The ground-state spin of Ni₁₁ as an elongated pentagonal pyramid

All 11 sites are Ni²⁺ (s = 1). H = Σ J Sᵢ·Sⱼ over 20 bonds (model values, cm⁻¹):
J = 12 on the path 1–2–…–5, the path 6–7–…–10, 1–5, 1–6, 1–11, 2–7, 2–11, 3–8, 3–11, 4–9, 4–11, 5–10, 5–11, 6–10
Without diagonalizing, which total spin from 0 to 11 has the least energy E(S)? M is the total Sᶻ.

Bounds are rounded outwards (lower ones down, upper ones up). Differences and the percentage come from the printed bounds.

Lieb–Mattis fails on the loop 1–2–11–1, with its 3 antiferromagnetic bonds. A best collinear state turns 2, 4, 5, 6, 8 down and frustrates 1–11, 3–11, 4–5, 9–10, for an energy −240 + 2×48 = −144 and |M| = 1.

S(A) sums the spins on the sites A, and a ⊗ b → c gives the sizes of two spins and of their sum. In a coupled state Sᵢ acts as gᵢS(A) (projection theorem), with g = 1 at first. Joining A to B adds the energy K times the product S(A)·S(B), where K = Σ J gᵢgⱼ over the bonds between them:
  Align S(1,3) to 2: g = 1/2.
  Align S(2,6,8) to 3: g = 1/3.
  Align S(4,10) to 2: g = 1/2.
  Align S(5,9) to 2: g = 1/2.
  S(4,10) with S(5,9), 2 ⊗ 2 → 0: product (0 − 6 − 6)/2 = −6, K = 4×12×(1/2)×(1/2) = 12, energy −72.
  S(2,6,8) with S₇, 3 ⊗ 1 → 2: product (6 − 12 − 2)/2 = −4, K = 3×12×(1/3) = 12, energy −48; g scales by (12 − 4)/6 = 4/3 and −1/3.
  S(2,6,7,8) with S₁₁, 2 ⊗ 1 → 3: product (12 − 6 − 2)/2 = 2, K = 12×(4/9) = 16/3, energy 32/3; g scales by (6 + 2)/12 = 2/3 and 1/3.
  S(1,3) with S(2,6,7,8,11), 2 ⊗ 3 → 1: product (2 − 6 − 12)/2 = −8, K = 4×12×(8/27)×(1/2) + 2×12×(1/3)×(1/2) = 100/9, energy −800/9.
So min E ≤ −72 − 48 + 32/3 − 800/9 = −1784/9, with S = 1 carried by S(1,2,3,6,7,8,11). A matrix-product state certifies E(0) ≤ −221.73. Any sector with a lower bound above that is out.

Split H − 40M into solvable pieces, whose minima add up to a lower bound. M′ is a piece's own M:
  2 S₆·S₇ − 2M′ is least at 1 ⊗ 1 → 0: 2×(−2) − 2×0 = −4; likewise S₆·S₁₀, S₇·S₈, S₈·S₉ and S₉·S₁₀
  2 S₆·S(7,10) − 4M′ is least at 1 ⊗ 2 → 1: 2×(−3) − 4×1 = −10; likewise S₇·S(6,8), S₈·S(7,9), S₉·S(8,10) and S₁₀·S(6,9)
  3 S(1,2,11)² − 8M′ is least at spin 1: 3×2 − 8×1 = −2; likewise S(1,5,11)², S(2,3,11)², S(3,4,11)² and S(4,5,11)²
  6 S(1,7)·S(2,6) − 12M′ is least at 2 ⊗ 2 → 1: 6×(−5) − 12×1 = −42; likewise S(1,10)·S(5,6), S(2,8)·S(3,7), S(3,9)·S(4,8) and S(4,10)·S(5,9)
Bonds in several pieces get their full J: 2×6 = 12 on 1–2, 1–6, 1–11; 6 + 3×2 = 12 on 6–7 (and bonds equivalent by symmetry). The pieces' fields total 2×12 + 2×8 = 40 on 1…5; 2×12 + 3×4 + 2×2 = 40 on 6…10; 5×8 = 40 on 11. Subtract the squares' s(s+1) terms, 90. The sum is −5×4 − 5×10 − 5×2 − 5×42 − 90 = −380, so at M = S, E(S) ≥ −380 + 40S. That reaches −221.73 at S ≈ 3.96, and excludes S ≥ 4.

A moment bound minimizes ⟨H⟩ requiring only ⟨O†O⟩ ≥ 0 for spin polynomials O of a given degree (at degree 3, scalars and vectors on connected sites), and that S² acts as S(S+1) in the moments used. Optimality adds two facts about a sector's lowest state: ⟨[H, Sᵢ·Sⱼ×Sₖ]⟩ = 0, and ⟨[O, [H, O]]⟩ ≥ 0 for O = Σ c Sᵢ·Sⱼ. Certified bounds on E(S) (costs are for S = 0), with a dash where one wasn't run:
S | multiplets | degree 1 (9 moments, <0.1 s) ≥ | degree 2 (189, 0.1 s) ≥ | + optimality (189, 0.2 s) ≥ | + degree 3 (1233, 2 s) ≥ | trial ≤
0 | 1585 | −327.67 | −232.52 | −231.02 | −225.70 | −221.73
1 | 4213 | −322.46 | −226.54 | −225.09 | −220.91 | −219.09
2 | 5500 | −310.04 | −212.91 | – | – | –
3 | 5313 | −290.80 | −192.00 | – | – | –
The spins not listed are already excluded.

Degree 1 removes none; degree 2 removes S = 2 and 3; optimality removes none; degree 3 removes S = 1. E(0) is enclosed to 3.97 cm⁻¹ (1.8% of 221.73). So the ground state has S = 0, and not the collinear 1. The lowest level of another spin lies between −220.91 + 221.73 = 0.82 and −219.09 + 225.7 = 6.61 cm⁻¹ higher.

Uncertified, symmetrized ⟨Sᵢ·Sⱼ⟩ at S = 0 in the last relaxation (trial state in brackets), for one bond of each symmetry class: −0.88 (−0.88) on 1–2, −1.34 (−1.32) on 1–6, −0.45 (−0.42) on 1–11, −1.08 (−1.07) on 6–7.